A rotating quantum dot: 6 spin-polarized electrons with angular momentum 20 at coupling 1/2

In the 2D continuum and in oscillator units, 6 spin-polarized electrons have H = Σ (pᵢ² + rᵢ²)/2 + Σ 1/(2rᵢⱼ), with 15 pairs. Bound the lowest energy E with total angular momentum 20.

Final and intermediate bounds are rounded outwards (lower ones down, upper ones up), with their coefficients rounded in the safe direction. Gaps come from the printed bounds.

1. No repulsion. Angular momentum 20 takes at least 20 quanta, so E ≥ 20 + 6 = 26.

2. A tangent. 1/r is convex in r², so 1/r ≥ 3/(2d) − r²/(2d³) for any d > 0, which leaves a solvable oscillator. The sum of rᵢⱼ² is the particle number times the sum of squared distances from the centre of mass, so only the relative modes soften, to a frequency Ω. Here Ω² = 1 − 3/d³ and the constant is 11.25/d. The 20 quanta cost 1 each in the centre of mass and Ω < 1 otherwise, so with zero-point motion the oscillators give at least 1 + 25Ω. At and near the optimized d:
d = 2.9: Ω = √(1 − 3/2.9³) ≥ 0.9364 and E ≥ 1 + 25·0.9364 + 11.25/2.9 ≥ 28.289
d = 3.2: Ω = √(1 − 3/3.2³) ≥ 0.9531 and E ≥ 1 + 25·0.9531 + 11.25/3.2 ≥ 28.343
d = 4: Ω = √(1 − 3/4³) ≥ 0.9762 and E ≥ 1 + 25·0.9762 + 11.25/4 ≥ 28.217

3. A determinant. Fill the unit oscillator's orbitals, labelled by right and left circular quanta: (0,0) (2,0) (3,0) (4,0) (5,0) (6,0) for all spins parallel. The pair distribution follows from the form factors ⟨a|e^(ik·r)|b⟩, quoted without e^(−x/2), where x = k²/2. Each mode contributes the Laguerre polynomial Lₙ(y) on the diagonal, and the squared modulus (m!/n!)y^(n−m)[Lₘ^(n−m)(y)]² between m < n quanta, with y = x/2.
The diagonal form factors sum to 6 − 10x + 35x²/8 − 35x³/48 + 7x⁴/128 − 7x⁵/3840 + x⁶/46080, whose square is 36 − 120x + 305x²/2 − 385x³/4 + 6601x⁴/192 − 1799x⁵/240 + 24121x⁶/23040 − 443x⁷/4608 + 287x⁸/49152 − 511x⁹/2211840 + 7x¹⁰/1228800 − 7x¹¹/88473600 + x¹²/2123366400.
Exchange removes the sum of all squared moduli, 6 − 2x + 21x²/4 − 53x³/12 + 227x⁴/96 − 359x⁵/480 + 3443x⁶/23040 − 443x⁷/23040 + 397x⁸/245760 − 97x⁹/1105920 + 131x¹⁰/44236800 − x¹¹/17694720 + x¹²/2123366400.
Halving the rest, Σ⟨e^(ik·rᵢⱼ)⟩ = (15 − 59x + 589x²/8 − 551x³/12 + 2049x⁴/128 − 3239x⁵/960 + 10339x⁶/23040 − 443x⁷/11520 + 173x⁸/81920 − 317x⁹/4423680 + 121x¹⁰/88473600 − x¹¹/88473600)e^(−x). By Fourier transformation, xʲe^(−x) adds to ⟨rˢ⟩ the Gaussian's value times (−s/2)(1 − s/2)…(j − 1 − s/2).
In Σ⟨1/rᵢⱼ⟩ the powers of x count as 1, 1/2, 3/4, 15/8, … times √(π/2), which gives (15 − 59/2 + 1767/32 − 2755/32 + 215145/2048 − 204057/2048 + 2388309/32768 − 1330329/32768 + 70135065/4194304 − 80915835/16777216 + 117366249/134217728 − 20369349/268435456)·√(π/2) ≤ 6.2956.
Its centre of mass isn't in the ground state, so the determinant is kept whole, with the oscillator energy 26, half of it kinetic.

4. The upper bound. Stretching that state by t gives ⟨H⟩ ≤ 13/t² + 13t² + 3.1478/t. At t = 1.03, E ≤ 29.102.

Result: 28.343 ≤ E ≤ 29.102. The gap is 24.5% of the trial energy's rise above step 1, 3.102.

The single tangent and the same determinant at other couplings, with gaps relative to the upper bound's rise above 26:
Coupling 0.1: 26.4731 ≤ 1 + 25·√(1 − 0.6/3.2³) + 2.25/3.2 ≤ E ≤ 13(1.006² + 1/1.006²) + 0.62956/1.006 ≤ 26.6277, a gap of 24.6%
Coupling 0.3: 27.4130 ≤ 1 + 25·√(1 − 1.8/3.2³) + 6.75/3.2 ≤ E ≤ 13(1.02² + 1/1.02²) + 1.88868/1.02 ≤ 27.8721, a gap of 24.5%
Coupling 0.75: 29.4960 ≤ 1 + 25·√(1 − 4.5/3.3³) + 16.875/3.3 ≤ E ≤ 13(1.044² + 1/1.044²) + 4.7217/1.044 ≤ 30.6192, a gap of 24.3%
Coupling 1.25: 31.763 ≤ 1 + 25·√(1 − 7.5/3.34³) + 28.125/3.34 ≤ E ≤ 13(1.07² + 1/1.07²) + 7.8695/1.07 ≤ 33.594, a gap of 24.1%
Coupling 2.5: 37.229 ≤ 1 + 25·√(1 − 15/3.5³) + 56.25/3.5 ≤ E ≤ 13(1.14² + 1/1.14²) + 15.739/1.14 ≤ 40.705, a gap of 23.6%